Choosing operators to bound an ionization energy: 5 electrons in 4 orbitals of the radical [CH]=C=C=O

The radical C₃HO (SMILES [CH]=C=C=O, with its heavy atoms numbered from the left). Bond lengths in Å: C1–C2 1.25; C2–C3 1.30; C3–O 1.17. We keep 5 electrons in 4 localized ROHF/6-31G orbitals of the doublet, and freeze the other 22. Filled in the mean field: 1 = π(C3–O), 2 = π(C1–C2–C3). Half filled: 3 = sp(C1) + p(C3). Empty: 4 = π*(C2–C3).

Let a_p and b_p remove an up and a down electron from orbital p, and E_pq = a_p†a_q + b_p†b_q. Then H = Σ h_pq E_pq + ½ Σ (pq|rs) (E_pq E_rs − δ_qr E_ps) is defined by these rounded integrals, with h_pq = h_qp and (pq|rs) = (qp|rs) = (rs|pq). Any others are set to zero. That can drop small repulsion integrals. With that and the rounding, this H is only a model of the active space. Energies are in millihartree.
h11 = −1965, h22 = −1712, h33 = −1412, h44 = −1354, h12 = −103, h13 = 29, h14 = 6, h23 = −98, h24 = −6, h34 = 134
(11|11) = 652, (11|22) = 244, (11|33) = 266, (11|44) = 360, (22|22) = 439, (22|33) = 352, (22|44) = 416, (33|33) = 393, (33|44) = 346, (44|44) = 465
(12|12) = 16, (13|13) = 52, (14|14) = 64, (23|23) = 93, (24|24) = 91, (34|34) = 92
(11|12) = 28, (11|13) = −109, (11|14) = 86, (11|23) = 67, (11|24) = −45, (11|34) = −118, (22|12) = −8, (22|13) = 37, (22|14) = −45, (22|23) = 17, (22|24) = 64, (22|34) = 32, (33|12) = −9, (33|13) = 33, (33|14) = −10, (33|23) = −50, (33|24) = −18, (33|34) = 44, (44|12) = 16, (44|13) = 16, (44|14) = −42, (44|23) = 59, (44|24) = 26, (44|34) = −31
(12|13) = 2, (12|14) = −13, (12|23) = 27, (12|24) = −21, (12|34) = −32, (13|14) = −49, (13|23) = −13, (13|24) = −5, (13|34) = 26, (14|23) = −24, (14|24) = −2, (14|34) = 3, (23|24) = 11, (23|34) = −71, (24|34) = 38

Let E₁ be the lowest energy of this finite-basis H for 5 electrons with total spin 1/2 (sector 1), and E₂ that for 4 electrons with total spin 0 (sector 2), in the same orbitals. To bound E₂ − E₁ we need both energies from both sides. ⟨H⟩ is linear in the moments γ_pq = ⟨E_pq⟩ and Γ(pq|rs) = ⟨E_pq E_rs⟩ − δ_qr γ_ps, the spin-free one- and two-electron reduced density matrices (RDMs). As H is real, we can take the state to be real, with γ_pq = γ_qp and Γ(pq|rs) = Γ(rs|pq) = Γ(qp|sr). Minimizing ⟨H⟩ over all values of the moments that meet a chosen set of necessary conditions is a semidefinite program, and gives a lower bound (the variational 2-RDM method, or bootstrap).

Our operators are the excitations E_pq, the triplet excitations M_pq = √6 b_p†a_q, the singlet pairs S_pq = b_q a_p + b_p a_q, the triplet pairs T_pq = √6 a_q a_p, the hole pairs S† and T†, and c_p = √2 a_p and c†. The square roots only clear fractions. Averaging a state over all directions of its spin leaves γ and Γ unchanged, so we always do so, for trial states too. Then γ and Γ determine the averages of our operators' products. Normal ordering gives
⟨E_pq†E_rs⟩ = δ_pr γ_qs + Γ(qp|rs)
⟨M_pq†M_rs⟩ = 3δ_pr γ_qs − Γ(qp|rs) − 2Γ(qs|rp)
⟨S_pq†S_rs⟩ = Γ(pr|qs) + Γ(ps|qr)
⟨T_pq†T_rs⟩ = Γ(pr|qs) − Γ(ps|qr)
For holes, add 2δ_pq w_rs + 2δ_rs w_pq − δ_ps w_rq − δ_rq w_ps to each Γ(pq|rs), where w = δ − γ.

The N-representability conditions that we impose are:
- Sum rules, two for the number of electrons and one for the total spin: in sector 1, Σ γ_pp = 5, Σ_r Γ(pq|rr) = 4γ_pq and Σ Γ(pq|qp) = −4, and in sector 2, Σ γ_pp = 4, Σ_r Γ(pq|rr) = 3γ_pq and Σ_r Γ(pr|rq) = 0.
- Box bounds: 0 ≤ γ_pp ≤ 2, 0 ≤ Γ(pp|qq) ≤ 4, and any other γ is within ±1 and Γ within ±2.
- ⟨A†A⟩ ≥ 0 for each single operator A above.
- The square O†O has ⟨O†O⟩ ≥ 0 for every real combination O of the operators in a chosen basis, so that their moment matrix ⟨A†B⟩ is positive semidefinite. It has a block for each type of operator, and the constant 1 counts as type E. Complete blocks give the P (S, T), Q (S†, T†) and G (E, M) conditions.

This H is small enough to diagonalize, so we do that first. To make a trial state for each sector, we take the main kets of its exact lowest state, and optimize and round their amplitudes. Each trial state, which we don't normalize, gives an upper bound. In its kets, pq creates the singlet pair a_p†b_q† + a_q†b_p†, pp creates a_p†b_p†, and a lone p creates a_p†.
ψ₁ = 200|11 22 3⟩ − 20|11 44 3⟩ + 14|11 23 4⟩ − 13|11 34 2⟩ − 11|11 22 4⟩ − 9|22 44 3⟩ + 7|11 44 2⟩ − 7|22 33 4⟩ + 7|22 34 1⟩ + 4|11 33 4⟩ − 4|14 33 2⟩ − 4|22 33 1⟩ − 3|12 44 3⟩
Its energy is U₁ ≈ −5671.124, and its correlation energy, counted from its first ket, is 31. The orbitals hold 1.99, 1.95, 1.00 and 0.06 electrons.

ψ₂ = 200|11 22⟩ − 41|11 23⟩ + 32|13 22⟩ − 28|11 33⟩ − 20|22 33⟩ − 15|11 34⟩ − 13|11 44⟩ + 13|22 34⟩ + 12|14 23⟩ − 11|14 22⟩ − 11|22 44⟩ − 8|12 33⟩ + 5|13 24⟩ + 5|33 44⟩ + 4|11 24⟩ − 4|13 44⟩ + 3|23 44⟩
Its energy is U₂ ≈ −5394.900, and its correlation energy, counted from the determinant of its most occupied natural orbitals, is 56. The orbitals hold 1.90, 1.86, 0.19 and 0.05 electrons. We also solve each sector with complete blocks beforehand, and use those bounds and the exact energies to decide when to stop.

Each sector's gap is its U minus its lower bound, a gain is a rise of that bound, and the window on E₂ − E₁ is the sum of the two gaps. We use one basis for both sectors. We start with the operators that come nearest to annihilating ψ₁:
Block E: E12, E13, E14, E21, E23, E24, E34, E44
Block M: all but M31, M32, M33, M41, M42 and M43
Block S: S14, S24, S33, S34, S44
Block S†: all but S34† and S44†
Block T: T14, T24, T34
Block T†: all but T34†
Block c: c4
Block c†: c1†, c2†
The bounds are then −6968 and −6306.

At each step we look for single operators or groups of up to three that would rule out either sector's minimizer, and shortlist them by cheap estimates that use the trial states. We try each candidate by solving both sectors again, and keep the one that narrows the window most per operator. Those that we show or work through are picked afterwards: the winner, the best for each sector alone, and a sample that favours the better ones. We give each with the lowest eigenvalue that its block would have at each sector's minimizer. It can gain only where that is negative. Choices are made before rounding, and ties or very near ties are broken arbitrarily. Gains, losses and computed bounds follow from the rounded gaps, so a very small gain or loss shows as zero. Moments, matrix entries, weights and other diagnostics are each rounded from unrounded values, so they can disagree in the last digits, or show as zero when small. Numbers are computed in floating point unless they are called proved. Proved bounds are rounded outwards, and their differences come from the printed numbers. By the minimizer we mean the optimal moments, taken near their analytic centre if they aren't unique.

The dual solution is a certificate: it writes ⟨H⟩ as the bound plus nonnegative terms, such as weighted squares. A term's slack is its value in ψ, so the slacks add up to the gap and show where the bound, or ψ, falls short. In a tight certificate, an operator's square can therefore have a large weight only if the operator nearly annihilates ψ. A certificate's split into squares isn't unique, so squares that we quote in different places can come from different splits.

Step 1. The gaps are 1297 and 911. We try 21 candidates, and show 10.
Sector 2. Terms with most slack, taking at most one from each block: 98(2 − Γ(13|14)) has 185; 91(2 + Γ(24|24)) has 171; 76(2 + Γ(24|34)) has 154.
The minimizer in sector 2 has Γ(24|34) = −2 (0.02 in ψ₂; coefficient 76 in ⟨H⟩, counting every term with this moment) and Γ(14|14) = −2 (−0.11 in ψ₂; coefficient 64 in ⟨H⟩). For A = S11†, B = S23† and C = S44†,
⟨A†A⟩ = 4 − 4γ11 + 2Γ(11|11) = 0.09
⟨A†B⟩ = 2Γ(12|13) = −0.10, ⟨B†B⟩ = 2 − γ22 − γ33 + Γ(22|33) + Γ(23|32) = 0.15
⟨A†C⟩ = 2Γ(14|14) = −4, ⟨B†C⟩ = 2Γ(24|34) = −4, ⟨C†C⟩ = 4 − 4γ44 + 2Γ(44|44) = 3.82
So O = A + B + C has ⟨O†O⟩ = −12, against 3.6 in ψ₂.
add | eigenvalue in sector 1 | in sector 2 | gain in sector 1 | in sector 2
E32 | −3.7 | −2.3 | 401 | 163
E42 | −3.8 | −3.8 | 441 | 414
M31 | −7.7 | −6.8 | 309 | 290
M32 | −7.7 | −6.8 | 104 | 104
M41 | −12 | −12 | 443 | 390
S11 | −4.3 | −4.5 | 334 | 341
S12, S22, S23 | −7.4 | −7.9 | 742 | 490
S34† | −7.1 | −6.2 | 643 | 311
S44† | −7.6 | −7.6 | 551 | 518
c1, c2, c3 | −0.80 | −0.76 | 81 | 61
We keep S44†, which puts a singlet pair into π*(C2–C3). The new certificate in sector 1 has S44† in the square of S22† + 0.84 S23† + 0.81 S24† + 0.34 S44† + …, with weight 67, and its cross terms with S44† supply all of the coefficient 91 of Γ(24|24) in ⟨H⟩.

Step 2. The gaps are 746 and 393. We try 21 candidates, and show 8.
The minimizer in sector 1 has Γ(23|24) = −2 (−0.02 in ψ₁; coefficient 22 in ⟨H⟩) and Γ(13|14) = 2 (0.03 in ψ₁; coefficient −98 in ⟨H⟩). For A = S34†, B = S11† and C = S22†,
⟨A†A⟩ = 2 − γ33 − γ44 + Γ(33|44) + Γ(34|43) = 0.92
⟨A†B⟩ = 2Γ(13|14) = 4, ⟨B†B⟩ = 4 − 4γ11 + 2Γ(11|11) = 0.03
⟨A†C⟩ = 2Γ(23|24) = −4, ⟨B†C⟩ = 2Γ(12|12) = 0.04, ⟨C†C⟩ = 4 − 4γ22 + 2Γ(22|22) = 0.07
So O = A − 0.8B + 0.8C has ⟨O†O⟩ = −12, against 0.8 in ψ₁.
add | eigenvalue 1 | eigenvalue 2 | gain 1 | gain 2
E32 | −3.1 | −2.1 | 381 | 125
M31 | −7.9 | −6.5 | 345 | 248
M32 | −7.8 | −6.6 | 143 | 74
M33 | −5.2 | 0 | 337 | 0
M41 | −6.1 | −6.4 | 212 | 194
S12 | −3.2 | −3.3 | 40 | 45
S22 | −2.6 | −2.7 | 47 | 53
S34† | −7.1 | −6.1 | 639 | 269
We keep S34†, which puts a singlet pair into sp(C1) + p(C3) and π*(C2–C3). To see why S23† and S34† go together, note that S23†|11 23 4⟩ = 2 S34†|11 22 3⟩ and S23†|11 34 2⟩ = −S34†|11 22 3⟩. In ψ₁, |11 23 4⟩, |11 34 2⟩ and |11 22 3⟩ have amplitudes 14, −13 and 200, so they cancel in S23† − 0.2 S34†. Its square averages to 0.0055 in ψ₁, against 0.051 for S23† alone. The new certificate in sector 1 has S34† in the square of S23† − 0.39 S34† − 0.37 S13† + 0.35 S11† + …, with weight 181, and its cross terms with S34† supply all of the coefficient −142 of Γ(23|34) in ⟨H⟩.

Step 3. The gaps are 107.4 and 123.9. We try 19 candidates, and show 5.
Sector 2. Slack in each block or other part of the certificate, leaving out any that rounds to zero: box bounds 71, E 4, M 7, S 10, S† 31, T† 1.
The minimizer in sector 2 has Γ(13|24) = −2 (−0.02 in ψ₂; coefficient −10 in ⟨H⟩) and Γ(14|23) = 2 (0.16 in ψ₂; coefficient −48 in ⟨H⟩). For A = T12† and B = T34†,
⟨A†A⟩ = 6 − 3γ11 − 3γ22 + Γ(11|22) − Γ(12|21) = 0.11
⟨A†B⟩ = Γ(13|24) − Γ(14|23) = −4, ⟨B†B⟩ = 6 − 3γ33 − 3γ44 + Γ(33|44) − Γ(34|43) = 4.64
So O = A + 0.6B has ⟨O†O⟩ = −3.0, against 1.7 in ψ₂.
add | eigenvalue 1 | eigenvalue 2 | gain 1 | gain 2
E32 | −1.6 | −1.3 | 89.1 | 70.1
M31, M32, M42 | −1.2 | −1.4 | 71.7 | 78.5
M31, M42 | −1.1 | −1.3 | 64.4 | 50.9
S23 | −0.22 | −0.26 | 16.4 | 5.8
T34† | −2.9 | −2.3 | 82.5 | 66.2
We keep E32, which moves an electron from π(C1–C2–C3) to sp(C1) + p(C3). Note that E34|11 34 2⟩ = −2 E32|11 22 3⟩ and E34|11 23 4⟩ = E32|11 22 3⟩. In ψ₁, |11 34 2⟩, |11 23 4⟩ and |11 22 3⟩ have amplitudes −13, 14 and 200, so they cancel in E34 − 0.2 E32. Its square averages to 0.015 in ψ₁, against 0.060 for E34 alone. The new certificate in sector 1 has E32 in the square of E34 + 0.6 E14 − 0.29 E32 − 0.24 E12 + …, with weight 110, and its cross terms with E32 supply −38 of the coefficient −48 of Γ(14|23) in ⟨H⟩.

Step 4. The gaps are 18.27 and 53.8. We try 21 candidates, and show 10.
Sector 1. Terms with most slack: the square of S23† + 0.83 S22† + 0.48 S11† − 0.42 S14† + … with weight 87 has 6.6; the square of E34 + 0.41 E14 − 0.25 E32 − 0.21 E44 + … with weight 128 has 2.7.
The minimizer in sector 2 has γ14 = −0.290 (−0.10 in ψ₂; coefficient 12 in ⟨H⟩), Γ(14|23) = 0.344 (0.16 in ψ₂; coefficient −48 in ⟨H⟩), γ22 = 1.76, γ23 = −0.235, γ44 = 0.1243, Γ(14|41) = −0.0049 and Γ(23|32) = −0.06. For O = E14 − 0.2 E32 + 0.25,
⟨O†O⟩ = [γ44 + Γ(14|41)] + 0.04[γ22 + Γ(23|32)] + 0.0625 − 0.4Γ(14|23) + 0.5γ14 − 0.1γ23 = 0.1194 + 0.0680 + 0.0625 − 0.1376 − 0.1450 + 0.0235 = −0.0092, against 0.092 in ψ₂.
add | eigenvalue 1 | eigenvalue 2 | gain 1 | gain 2
1 | −0.011 | −0.075 | 1.08 | 2.3
E11 | −0.011 | −0.12 | 1.00 | 3.6
E22 | −0.011 | −0.056 | 0.99 | 1.6
E31 | −0.047 | −0.15 | 2.46 | 3.7
E42 | −0.043 | −0.18 | 4.32 | 8.0
E43 | −0.031 | −0.17 | 1.61 | 8.8
M42, M43 | −0.064 | −0.72 | 2.04 | 14.6
M43 | −0.025 | −0.42 | 0.54 | 5.8
S11, S22, S23 | −0.17 | −0.53 | 9.15 | 36.3
S22 | −0.073 | −0.24 | 3.05 | 11.3
We keep S11, S22 and S23. The new certificate in sector 2 has S11 in the square of S24 + 0.82 S34 − 0.71 S14 − 0.27 S11 + …, with weight 42, and its cross terms with S11 supply 32 of the coefficient 172 of Γ(11|14) in ⟨H⟩.

Step 5. The gaps are 9.12 and 17.49. We try 21 candidates, and show 10.
The minimizer in sector 2 has Γ(11|34) = 0.106 (0.03 in ψ₂; coefficient −236 in ⟨H⟩), Γ(11|14) = −0.185 (−0.13 in ψ₂; coefficient 172 in ⟨H⟩), Γ(11|11) = 1.74, Γ(11|13) = 0.25, Γ(11|33) = 0.28, Γ(11|44) = 0.068, Γ(13|31) = −0.05, Γ(13|41) = −0.020 and Γ(14|41) = 0.004. For O = S14 − 0.6 S13 + 0.2 S11,
⟨O†O⟩ = [Γ(11|44) + Γ(14|41)] + 0.36[Γ(11|33) + Γ(13|31)] + 0.08Γ(11|11) − 1.2[Γ(11|34) + Γ(13|41)] + 0.8Γ(11|14) − 0.48Γ(11|13) = 0.072 + 0.083 + 0.139 − 0.103 − 0.148 − 0.120 = −0.077, against 0.046 in ψ₂.
add | eigenvalue 1 | eigenvalue 2 | gain 1 | gain 2
E11, E42 | −0.010 | −0.070 | 1.27 | 3.27
E22 | −0.0091 | −0.021 | 0.73 | 0.45
E31 | −0.039 | −0.015 | 1.67 | 0.16
E42 | −0.0076 | −0.026 | 0.50 | 0.89
E43 | −0.015 | −0.0022 | 0.75 | 0.01
M31, M32 | −0.011 | −0.14 | 0.32 | 4.45
M33 | −0.014 | 0 | 0.15 | 0.00
M41 | −0.00024 | −0.013 | 0.00 | 0.10
S12 | −0.0080 | −0.062 | 0.35 | 1.89
S13 | −0.039 | −0.12 | 1.61 | 4.50
We keep S13, which takes a singlet pair from π(C3–O) and sp(C1) + p(C3).

Step 6. The gaps are 7.51 and 12.99. We try 23 candidates, and show 7.
The minimizer in sector 2 has Γ(33|34) = −0.002 (0.012 in ψ₂; coefficient 88 in ⟨H⟩) and Γ(33|33) = 0.079 (0.055 in ψ₂). For A = M33, B = M34, C = M31 and D = M32,
⟨A†A⟩ = 3γ33 − 3Γ(33|33) = 0.398
⟨A†B⟩ = 3γ34 − 3Γ(33|34) = 0.016, ⟨B†B⟩ = 3γ44 − 2Γ(33|44) − Γ(34|43) = 0.090
⟨A†C⟩ = 3γ13 − 3Γ(13|33) = 0.84, ⟨B†C⟩ = 3γ14 − Γ(13|34) − 2Γ(14|33) = −0.32, ⟨C†C⟩ = 3γ11 − 2Γ(11|33) − Γ(13|31) = 5.13
⟨A†D⟩ = 3γ23 − 3Γ(23|33) = −1.01, ⟨B†D⟩ = 3γ24 − Γ(23|34) − 2Γ(24|33) = 0.14, ⟨C†D⟩ = 3γ12 − 2Γ(12|33) − Γ(13|32) = 0.16, ⟨D†D⟩ = 3γ22 − 2Γ(22|33) − Γ(23|32) = 5.12
So O = A − 0.9B − 0.2C + 0.2D has ⟨O†O⟩ = −0.066, against 0.11 in ψ₂.
add | eigenvalue 1 | eigenvalue 2 | gain 1 | gain 2
E31, E42 | −0.020 | −0.035 | 1.37 | 1.37
E33 | −0.0042 | −0.00065 | 0.19 | 0.01
E41, E42 | −0.015 | −0.049 | 1.26 | 3.07
M31 | −0.0014 | −0.0074 | 0.03 | 0.14
M31, M32, M33 | −0.0070 | −0.11 | 0.14 | 2.25
M41 | −0.000051 | −0.0065 | 0.00 | 0.11
S12 | −0.0065 | −0.079 | 0.35 | 2.57
We keep S12, which takes a singlet pair from π(C3–O) and π(C1–C2–C3).

Step 7. The gaps are 7.16 and 10.42. We try 22 candidates, and show 6.
Sector 1. Terms with most slack: the square of E14 − 0.71 E12 + 0.59 E34 + 0.31 E21 + … with weight 54 has 1.5; the square of S34 − 0.27 S14 + 0.26 S24 + 0.22 S33 + … with weight 125 has 1.3.
The minimizer in sector 2 has Γ(24|24) = −0.229 (−0.12 in ψ₂; coefficient 91 in ⟨H⟩), Γ(24|42) = −0.0343 (−0.025 in ψ₂; coefficient 91 in ⟨H⟩), γ22 = 1.86, γ44 = 0.0608, Γ(12|21) = −1.77, Γ(12|24) = 0.03 and Γ(12|42) = 0.022. For O = E24 − 0.2 E12 + 0.13 E42,
⟨O†O⟩ = [γ44 + Γ(24|42)] + 0.04[γ22 + Γ(12|21)] + 0.0169[γ22 + Γ(24|42)] − 0.4Γ(12|42) + 0.26Γ(24|24) − 0.052Γ(12|24) = 0.0265 + 0.0036 + 0.0309 − 0.0088 − 0.0595 − 0.0016 = −0.0089, against 0.012 in ψ₂.
add | eigenvalue 1 | eigenvalue 2 | gain 1 | gain 2
1 | −0.0026 | −0.021 | 0.12 | 0.61
E11 | −0.0024 | −0.031 | 0.12 | 0.83
E41 | −0.0093 | −0.032 | 0.63 | 1.65
E42 | −0.0080 | −0.020 | 0.36 | 0.66
E43 | −0.013 | −0.030 | 0.59 | 0.79
M31 | −0.0020 | −0.013 | 0.02 | 0.25
We keep E41, which moves an electron from π(C3–O) to π*(C2–C3). The new certificate in sector 2 has E41 in the square of E23 − 0.88 E34 − 0.77 E14 − 0.24 E41 + …, with weight 31, and its cross terms with E41 supply −15 of the coefficient −48 of Γ(14|23) in ⟨H⟩.

Step 8. The gaps are 6.53 and 8.77. We try 20 candidates, and show 10.
The minimizer in sector 2 has Γ(24|24) = −0.23 (−0.12 in ψ₂; coefficient 91 in ⟨H⟩) and Γ(24|43) = 0.011 (−0.001 in ψ₂; coefficient 76 in ⟨H⟩). For A = E24, B = E34, C = E32 and D = E42,
⟨A†A⟩ = γ44 + Γ(24|42) = 0.026
⟨A†B⟩ = Γ(24|43) = 0.011, ⟨B†B⟩ = γ44 + Γ(34|43) = 0.04
⟨A†C⟩ = Γ(23|24) = −0.113, ⟨B†C⟩ = γ24 + Γ(23|34) = 0.13, ⟨C†C⟩ = γ22 + Γ(23|32) = 1.85
⟨A†D⟩ = Γ(24|24) = −0.235, ⟨B†D⟩ = Γ(24|34) = 0.03, ⟨C†D⟩ = Γ(23|42) = 0.02, ⟨D†D⟩ = γ22 + Γ(24|42) = 1.83
So O = A − 0.4B + 0.1C + 0.1D has ⟨O†O⟩ = −0.022, against 0.0080 in ψ₂.
add | eigenvalue 1 | eigenvalue 2 | gain 1 | gain 2
E11, E33, E42 | −0.014 | −0.046 | 1.60 | 2.97
E31 | −0.0065 | −0.0082 | 0.19 | 0.50
E33 | −0.0044 | −0.0018 | 0.24 | 0.13
E42 | −0.011 | −0.023 | 0.53 | 1.31
E43 | −0.011 | −0.0092 | 0.67 | 0.27
M31 | −0.0022 | −0.0094 | 0.02 | 0.15
M31, M33, M42 | −0.033 | −0.083 | 1.29 | 1.68
M32 | −0.00024 | −0.027 | 0.00 | 0.30
M42 | −0.022 | −0.066 | 0.52 | 1.67
M43 | −0.000026 | −0.00093 | 0.00 | 0.00
We keep M42, which moves an electron from π(C1–C2–C3) to π*(C2–C3) and flips its spin. Note that M24|11 44⟩ = −M42|11 22⟩. These kets have amplitudes −13 and 200 in ψ₂, so they cancel in M24 − 0.065 M42. Its square averages to 0.050 in ψ₂, against 0.075 for M24 alone.

Step 9. The gaps are 6.01 and 7.10. We try 18 candidates, and show 7.
Sector 2. Terms with most slack: the square of E34 − 0.83 E23 + 0.76 E14 − 0.55 E13 + … with weight 43 has 1.8; the square of S24 − 0.27 S33 + 0.25 S34 − 0.24 S44 + … with weight 97 has 0.8; the square of T13† − 0.98 T14† + 0.76 T12† + 0.51 T23† + … with weight 42 has 0.7.
The minimizer in sector 2 has Γ(12|24) = 0.05 (0.10 in ψ₂; coefficient −42 in ⟨H⟩) and Γ(23|42) = 0.030 (0.018 in ψ₂; coefficient 22 in ⟨H⟩). For A = E24, B = E23, C = E21 and D = E11,
⟨A†A⟩ = γ44 + Γ(24|42) = 0.0258
⟨A†B⟩ = γ34 + Γ(23|42) = 0.0260, ⟨B†B⟩ = γ33 + Γ(23|32) = 0.206
⟨A†C⟩ = γ14 + Γ(12|24) = −0.0216, ⟨B†C⟩ = γ13 + Γ(12|23) = 0.006, ⟨C†C⟩ = γ11 + Γ(12|21) = 0.120
⟨A†D⟩ = Γ(11|24) = 0.146, ⟨B†D⟩ = Γ(11|23) = −0.558, ⟨C†D⟩ = Γ(11|12) = 0.070, ⟨D†D⟩ = γ11 + Γ(11|11) = 3.67
So O = A − 0.4B + 0.3C − 0.1D has ⟨O†O⟩ = −0.0070, against 0.016 in ψ₂.
add | eigenvalue 1 | eigenvalue 2 | gain 1 | gain 2
1 | −0.0048 | −0.019 | 0.34 | 0.82
E11 | −0.0045 | −0.026 | 0.31 | 1.14
E22 | −0.0047 | −0.023 | 0.33 | 0.82
E31, E42 | −0.017 | −0.023 | 0.82 | 1.15
E43 | −0.010 | −0.013 | 0.50 | 0.27
M33 | −0.017 | 0 | 0.61 | 0.00
T34† | −0.00018 | −0.041 | 0.00 | 1.40
We keep E11, which counts the electrons in π(C3–O). Note that E23|11 23⟩ = E11|11 22⟩. These kets have amplitudes −41 and 200 in ψ₂, so they cancel in E23 + 0.2 E11. Its square averages to 0.12 in ψ₂, against 0.20 for E23 alone.

Step 10. The gaps are 5.70 and 5.96. We try 16 candidates, and show 7.
Sector 2. The off-diagonal moments that lower the minimizer's energy most, relative to ψ₂, are Γ(24|24) = −0.17 (−0.12 in ψ₂; coefficient 91 in ⟨H⟩), Γ(14|23) = 0.24 (0.16 in ψ₂; coefficient −48 in ⟨H⟩), γ23 = −0.273 (−0.292 in ψ₂; coefficient −196 in ⟨H⟩) and Γ(23|34) = 0.076 (0.056 in ψ₂; coefficient −142 in ⟨H⟩).
The minimizer in sector 1 has Γ(24|24) = −0.24 (−0.19 in ψ₁; coefficient 91 in ⟨H⟩) and Γ(24|42) = −0.027 (−0.038 in ψ₁; coefficient 91 in ⟨H⟩). For A = M24, B = M13, C = M42 and D = M33,
⟨A†A⟩ = 3γ44 − 2Γ(22|44) − Γ(24|42) = 0.1235
⟨A†B⟩ = −2Γ(12|43) − Γ(13|42) = 0.012, ⟨B†B⟩ = 3γ33 − 2Γ(11|33) − Γ(13|31) = 0.039
⟨A†C⟩ = −3Γ(24|24) = 0.720, ⟨B†C⟩ = −Γ(13|24) − 2Γ(14|23) = −0.11, ⟨C†C⟩ = 3γ22 − 2Γ(22|44) − Γ(24|42) = 5.80
⟨A†D⟩ = −2Γ(23|34) − Γ(24|33) = −0.393, ⟨B†D⟩ = −3Γ(13|33) = −0.08, ⟨C†D⟩ = −2Γ(23|34) − Γ(24|33) = −0.39, ⟨D†D⟩ = 3γ33 − 3Γ(33|33) = 2.98
So O = A − 0.3B − 0.12C + 0.1D has ⟨O†O⟩ = −0.012, against 0.014 in ψ₁.
add | eigenvalue 1 | eigenvalue 2 | gain 1 | gain 2
1 | −0.0018 | −0.0093 | 0.19 | 1.19
E31, E33, E42 | −0.014 | −0.036 | 1.34 | 1.41
E33 | −0.0080 | −0.010 | 0.41 | 0.59
E43 | −0.011 | −0.0072 | 0.46 | 0.14
M32 | −0.00060 | −0.014 | 0.02 | 0.15
M33 | −0.017 | 0 | 0.66 | 0.00
M43 | −0.000006 | −0.015 | 0.00 | 0.29
We keep the constant.

Step 11. The gaps are 5.51 and 4.77. We try 16 candidates, and show 7.
Sector 1. Off the diagonal, the energy is lowered most by Γ(24|24) = −0.24 (−0.19 in ψ₁; coefficient 91 in ⟨H⟩), Γ(14|22) = −0.03 (−0.06 in ψ₁; coefficient −90 in ⟨H⟩), Γ(11|13) = 0.029 (0.018 in ψ₁; coefficient −218 in ⟨H⟩) and Γ(34|43) = −0.020 (0.000 in ψ₁; coefficient 92 in ⟨H⟩).
Sector 2. Terms with most slack: the square of E34 − 0.78 E23 − 0.57 E11 + 0.96 + … with weight 69 has 1.1; the square of S24 + 0.32 S23 + 0.18 S14 − 0.13 S33 + … with weight 128 has 0.7; the square of M24 − 0.68 M22 + 0.63 M23 − 0.48 M34 + … with weight 39 has 0.6.
The minimizer in sector 1 has Γ(24|24) = −0.24 (−0.19 in ψ₁; coefficient 91 in ⟨H⟩) and Γ(24|42) = −0.026 (−0.038 in ψ₁; coefficient 91 in ⟨H⟩). For A = M24, B = M42 and C = M33,
⟨A†A⟩ = 3γ44 − 2Γ(22|44) − Γ(24|42) = 0.1260
⟨A†B⟩ = −3Γ(24|24) = 0.726, ⟨B†B⟩ = 3γ22 − 2Γ(22|44) − Γ(24|42) = 5.80
⟨A†C⟩ = −2Γ(23|34) − Γ(24|33) = −0.386, ⟨B†C⟩ = −2Γ(23|34) − Γ(24|33) = −0.39, ⟨C†C⟩ = 3γ33 − 3Γ(33|33) = 2.99
So O = A − 0.12B + 0.1C has ⟨O†O⟩ = −0.0027, against 0.017 in ψ₁.
add | eigenvalue 1 | eigenvalue 2 | gain 1 | gain 2
E31, E42 | −0.012 | −0.022 | 1.00 | 1.02
E33 | −0.0064 | −0.0013 | 0.29 | 0.02
E42 | −0.0062 | −0.015 | 0.23 | 0.77
M31, M41, M43 | −0.0015 | −0.031 | 0.02 | 0.63
M32, M41, M43 | −0.0012 | −0.033 | 0.03 | 0.63
M33 | −0.014 | 0 | 0.53 | 0.00
T12, T13, T23 | 0.044 | −0.012 | 0.00 | 0.21
We keep E31 and E42.

Step 12. The gaps are 4.51 and 3.75. We try 15 candidates, and show 6.
Sector 2. Off the diagonal, the energy is lowered most by Γ(24|24) = −0.16 (−0.12 in ψ₂; coefficient 91 in ⟨H⟩), Γ(23|34) = 0.072 (0.056 in ψ₂; coefficient −142 in ⟨H⟩), Γ(14|23) = 0.20 (0.16 in ψ₂; coefficient −48 in ⟨H⟩) and Γ(11|14) = −0.135 (−0.125 in ψ₂; coefficient 172 in ⟨H⟩).
The minimizer in sector 1 has Γ(23|32) = −0.9614 (−0.947 in ψ₁; coefficient 93 in ⟨H⟩), Γ(13|34) = −0.0695 (−0.040 in ψ₁; coefficient 52 in ⟨H⟩), γ33 = 0.9990, Γ(13|31) = −0.9889, Γ(13|32) = −0.0076, Γ(23|34) = 0.1844 and Γ(34|43) = −0.017. For O = E23 − 0.8 E13 − 0.25 E43,
⟨O†O⟩ = [γ33 + Γ(23|32)] + 0.64[γ33 + Γ(13|31)] + 0.0625[γ33 + Γ(34|43)] − 1.6Γ(13|32) − 0.5Γ(23|34) + 0.4Γ(13|34) = 0.0376 + 0.0065 + 0.0614 + 0.0122 − 0.0922 − 0.0278 = −0.0023, against 0.0080 in ψ₁.
add | eigenvalue 1 | eigenvalue 2 | gain 1 | gain 2
E43 | −0.014 | −0.0061 | 0.86 | 0.65
M31, M33, M43 | −0.018 | −0.0074 | 0.55 | 0.06
M32 | −0.0019 | −0.0044 | 0.07 | 0.06
M32, M33, M43 | −0.016 | −0.0078 | 0.50 | 0.08
M33 | −0.010 | 0 | 0.23 | 0.00
T34† | −0.0026 | −0.0075 | 0.09 | 0.21
We keep E43, which moves an electron from sp(C1) + p(C3) to π*(C2–C3). Note that E23|11 23 4⟩ = 2 E43|11 22 3⟩ and E23|11 34 2⟩ = −E43|11 22 3⟩. In ψ₁, |11 23 4⟩, |11 34 2⟩ and |11 22 3⟩ have amplitudes 14, −13 and 200, so they cancel in E23 − 0.2 E43. Its square averages to 0.0050 in ψ₁, against 0.051 for E23 alone. The new certificate in sector 1 has E43 in the square of E24 + 0.75 E34 + 0.59 E13 − 0.53 E23 + 0.17 E43 + 0.7 + …, with weight 60, and its cross terms with E43 supply 12 of the coefficient 52 of Γ(13|34) in ⟨H⟩.

Step 13. The gaps are 3.65 and 3.10. We try 12 candidates, and show 6.
add | eigenvalue 1 | eigenvalue 2 | gain 1 | gain 2
E22 | −0.0015 | −0.00038 | 0.20 | 0.01
E33 | −0.0043 | −0.00031 | 0.20 | 0.01
M31, M41, M43 | −0.0059 | −0.016 | 0.13 | 0.35
M33 | −0.010 | 0 | 0.25 | 0.00
M41 | −0.0012 | −0.00020 | 0.03 | 0.00
T12, T13, T23 | 0.042 | −0.0053 | 0.00 | 0.08
We keep M33, which flips the spin in sp(C1) + p(C3). The new certificate in sector 1 has M33 in the square of M24 + 0.31 M23 − 0.3 M13 + 0.1 M33 + …, with weight 34.

With 16 operators added, the gaps are 3.40 and 3.10. We stop here, because little is left to gain in this way. Complete blocks would leave 2.799 and 2.576.

The sum-of-squares certificate for the conditions that we chose, rounded to rational numbers and verified in exact arithmetic, proves E₁ ≥ −5674.53. These are some of its main squares:
weight | operator | slack
141 | S23† − 0.51 S14† − 0.36 S33† + 0.22 S12† + … | 0.10
102 | E34 + 0.41 E24 + 0.38 E13 + 0.51 + … | 0.81
67 | S34 − 0.36 S44 − 0.21 S23 + 0.1 S33 + … | 0.46
34 | M24 + 0.31 M23 − 0.3 M13 + 0.27 M12 + … | 0.62
Since S14† puts an electron into the nearly full π(C3–O), it nearly annihilates ψ₁, and its square averages to only 0.0042 there.

The sum-of-squares certificate for the conditions that we chose, rounded to rational numbers and verified in exact arithmetic, proves E₂ ≥ −5398.01. These are some of its main squares:
weight | operator | slack
122 | S11† + 0.4 S14† − 0.39 S13† + 0.23 S12† + … | 0.08
70 | E11 − 0.87 E34 + 0.61 E44 − 1.58 + … | 0.40
58 | S22† − 0.33 S23† + 0.33 S13† + 0.26 S33† + … | 0.22
41 | S12† + 0.82 S23† − 0.82 S14† + 0.69 S13† + … | 0.05
Since S11† puts an electron into the nearly full π(C3–O), it nearly annihilates ψ₂, and its square averages to only 0.074 there.

With the trial states, we have proved −5674.53 ≤ E₁ ≤ −5671.12 and −5398.01 ≤ E₂ ≤ −5394.89, and so 273.11 ≤ E₂ − E₁ ≤ 279.64. In particular, sector 1 is the lower. This holds for this rounded H, and is not a bound for the real molecule. Our earlier diagonalization gave E₂ − E₁ ≈ 276.36.